A Delsarte–Yudin test of 8 mutually unbiased real bases in dimension 16 as a ground state of exp(−2r²) on ℝP¹⁵

N = 128 undirected axes in ℝ¹⁶ act as classical particles. Two at an angle θ have the distance r = sin θ. The energy E sums exp(−2r²) over all 8128 pairs, and E₀ is its minimum. The candidate is 8 of the 9 mutually unbiased bases that are known to exist here.

Bounds are rounded outwards (lower ones down, upper ones up). Unlike other decimals, differences from a bound (also as percentages) use its printed value.

A vector is orthogonal to the 15 others of its basis, and has squared overlap 1/16 with the 112 in other bases.

With t = cos²θ, a pair has f(t) = exp(2t − 2). The zonal polynomials of ℝP¹⁵ are P₁ = (16t − 1)/15, P₂ = (120t² − 36t + 1)/85, P₃ = (704t³ − 440t² + 60t − 1)/323, … Decimals are calculated from unrounded values, and then rounded.
t | partners n | f | P₁ | P₂ | P₃
0 | 15 | 0.13533528 | −1/15 | 1/85 | −1/323
1/16 | 112 | 0.15335497 | 0 | −5/544 | 77/20672
So E/N = ½ Σ n f = 9.602893. The candidate's structure factors S_k = 1 + Σ n P_k are S₁ = 0, S₂ = 5/34, S₃ = 1771/1292, so it's a 1-design. Any configuration's S_k are sums of squares, and for h = Σ c_k P_k,
2E/N = 128c₀ − h(1) + Σ n (f − h) + Σ_(k≥1) c_k S_k.
A bound needs h ≤ f and c₁, c₂, … ≥ 0.

Interpolating f at its own 0, 1/16, 1/16 gives Newton coefficients 0.13533528, 0.28831494, 0.29431994, and h = 0.15527111 + 0.33582743 P₁ + 0.20847662 P₂. It proves E₀/N ≥ 9.58756, and misses the candidate by (c₂S₂)/2 ≈ 0.0153.

With S₁ = 0 the 127 partners have the mean t = 7/127, so Jensen's inequality suggests a tangent nearby. At t = 1/18, f = 0.15123976 and f′ = 0.30247952, so the tangent is h = 0.15334031 + 0.28357455 P₁. The slack f − h = (t − 1/18)² f⁽²⁾(ξ)/2 is nonnegative, like every derivative of f. Hence E₀/N ≥ (128c₀ − h(1))/2 ≈ (128 × 0.15334031 − 0.43691486)/2, and
9.59532 ≤ E₀/N ≤ 9.60290.

These bounds differ by 0.00758, which is 2.7% of the 0.280 saved over random positions. Of the slack, 89.2% comes from t = 0 and 10.8% from t = 1/16. The best of 15 numerical descents stops 0.012 per particle above the candidate, so its optimality is left open here.